A Schur complement for the spin-1/2 XXZ model on a graph of five sites and seven bonds

The bonds ⟨ij⟩ are 1–2, 1–3, 1–4, 2–3, 2–4, 3–4, 4–5. H = Σ J [Δ SᵢᶻSⱼᶻ − SᵢˣSⱼˣ − SᵢʸSⱼʸ], in the sector whose total Sᶻ is N below its maximum. Enclose the lowest eigenvalue E₀ for
  (a) N = 2; J = 4; Δ = 4
  (b) N = 2; J = 4; Δ = −2
  (c) N = 2; J = 4 on 4–5, 16 on 1–2, 1–3, 2–3 and 8 elsewhere; Δ = 1/2
  (d) N = 2; J = 4; Δ = −1/2

Bounds, including intermediate ones, are rounded outwards (lower ones down, upper ones up). Percentages come from the rounded numbers as printed.

(a) No off-diagonal element is positive, so by Perron–Frobenius some ground state is nonnegative and has every symmetry. Up to the site permutations (1 2 3) and (1 2), the amplitudes (with their weights) are ψ₁ on ↓↓↑↑↑ (3), ψ₂ on ↓↑↑↓↑ (3), ψ₃ on ↓↑↑↑↓ (3), ψ₄ on ↑↑↑↓↓ (1). The weight w counts the configurations that share an amplitude. H is symmetric for the squared norm Σ wψ², and ⟨H⟩ = Σ wψ(Hψ)/Σ wψ². On the amplitudes, H acts as
  (Hψ)₁ = −8ψ₁ − 4ψ₂
  (Hψ)₂ = −4ψ₁ − 16ψ₂ − 2ψ₃
  (Hψ)₃ = −2ψ₂ − 8ψ₃ − 2ψ₄
  (Hψ)₄ = −6ψ₃ + 4ψ₄

Single out ψ₂, which has the lowest diagonal entry. Call its index a, and write Hₐₖ for the coefficient of ψₖ in (Hψ)ₐ. The block Q of the other amplitudes has no positive off-diagonal element. So for any positive vector u, it exceeds the diagonal matrix of the ratios dₖ = (Qu)ₖ/uₖ by a sum of squares. Eliminating those amplitudes then proves H ≥ E, if E is below every dₖ and Σₖ HₐₖHₖₐ/(dₖ − E) ≤ Hₐₐ − E. With u = (1, …, 1) the ratios are −8, −10, −2, and E = −18.09 passes:
  16/(−8 + 18.09) + 4/(−10 + 18.09) ≤ 2.0802 ≤ −16 + 18.09 = 2.09.

With u = (5, 3, 1) the ratios are −8, −26/3, −14, and E = −18.03 passes:
  16/(−8 + 18.03) + 4/(−26/3 + 18.03) ≤ 2.0225 ≤ −16 + 18.03 = 2.03.

For an upper bound, ψ = (5, 13, 3, 1) has Hψ = (−92, −234, −52, −14) and ⟨H⟩ = (−1380 − 9126 − 468 − 14)/(75 + 507 + 27 + 1) = −5494/305 ≤ −18.0131. Second-order perturbation theory, Hₐₐ − Σₖ HₐₖHₖₐ/(Hₖₖ − Hₐₐ), gives −16 − 2 − 1/2 = −18.5, provably too low.

Hence −18.03 ≤ E₀ ≤ −18.0131, a gap of 0.28% of the trial energy's depth below the best unsymmetrized configuration (at −12). Numerically (uncertified) E₀ ≈ −18.0191, so the lower bound has 64% of the slack.

(b) Now
  (Hψ)₁ = −2ψ₁ − 4ψ₂
  (Hψ)₂ = −4ψ₁ + 2ψ₂ − 2ψ₃
  (Hψ)₃ = −2ψ₂ − 2ψ₃ − 2ψ₄
  (Hψ)₄ = −6ψ₃ − 2ψ₄

Single out ψ₁. With u = (1, 2, 3) the ratios are −2, −6, −6, and E = −6.01 passes:
  16/(−2 + 6.01) ≤ 3.9901 ≤ −2 + 6.01 = 4.01.

For an upper bound, ψ = (1, 1, 2, 3) has Hψ = (−6, −6, −12, −18) and ⟨H⟩ = (−18 − 18 − 72 − 54)/(3 + 3 + 12 + 9) = −6. Ignoring the degeneracy H₁₁ = H₃₃ = H₄₄, second-order perturbation theory gives −2 − 4 = −6, within the bounds.

Hence −6.01 ≤ E₀ ≤ −6, a gap of 0.25% of the trial energy's depth below the best unsymmetrized configuration (at −2). Numerically E₀ ≈ −6.0000, so the lower bound has all of the slack.

(c) Now
  (Hψ)₁ = −(37/2)ψ₁ − 8ψ₂
  (Hψ)₂ = −8ψ₁ − (39/2)ψ₂ − 2ψ₃
  (Hψ)₃ = −2ψ₂ − (35/2)ψ₃ − 4ψ₄
  (Hψ)₄ = −12ψ₃ + (7/2)ψ₄

Single out ψ₂. With u = (1, …, 1) the ratios are −37/2, −43/2, −17/2, and E = −27.39 passes:
  64/(−37/2 + 27.39) + 4/(−43/2 + 27.39) ≤ 7.8783 ≤ −19.5 + 27.39 = 7.89.

With u = (9, 3, 2) the ratios are −37/2, −121/6, −29/2, and E = −27.32 passes:
  64/(−37/2 + 27.32) + 4/(−121/6 + 27.32) ≤ 7.8155 ≤ −19.5 + 27.32 = 7.82.

For an upper bound, ψ = (7, 8, 2, 1) has Hψ = (−387/2, −216, −55, −41/2) and ⟨H⟩ = (−8127/2 − 5184 − 330 − 41/2)/(147 + 192 + 12 + 1) = −4799/176 ≤ −27.2670. Second-order perturbation theory gives −39/2 − 64 − 2 = −85.5, provably too low.

Hence −27.32 ≤ E₀ ≤ −27.2670, a gap of 0.22% of the trial energy's depth below the best unsymmetrized configuration (at −7/2). Numerically E₀ ≈ −27.2778, so the lower bound has 80% of the slack.

(d) Now
  (Hψ)₁ = −(7/2)ψ₁ − 4ψ₂
  (Hψ)₂ = −4ψ₁ − (5/2)ψ₂ − 2ψ₃
  (Hψ)₃ = −2ψ₂ − (7/2)ψ₃ − 2ψ₄
  (Hψ)₄ = −6ψ₃ − (1/2)ψ₄

Single out ψ₁. With u = (1, …, 1) the ratios are −9/2, −15/2, −13/2, and E = −8.04 passes:
  16/(−9/2 + 8.04) ≤ 4.5198 ≤ −3.5 + 8.04 = 4.54.

With u = (12, 10, 9) the ratios are −25/6, −77/10, −43/6, and E = −7.85 passes:
  16/(−25/6 + 7.85) ≤ 4.3439 ≤ −3.5 + 7.85 = 4.35.

For an upper bound, ψ = (7, 8, 6, 5) has Hψ = (−113/2, −60, −47, −77/2) and ⟨H⟩ = (−2373/2 − 1440 − 846 − 385/2)/(147 + 192 + 108 + 25) = −3665/472 ≤ −7.7648. Ignoring the degeneracy H₁₁ = H₃₃, second-order perturbation theory gives −7/2 − 16 = −19.5, provably too low.

Hence −7.85 ≤ E₀ ≤ −7.7648, a gap of 1.2% of the trial energy's depth below the best unsymmetrized configuration (at −1/2). Numerically E₀ ≈ −7.7716, so the lower bound has 92% of the slack.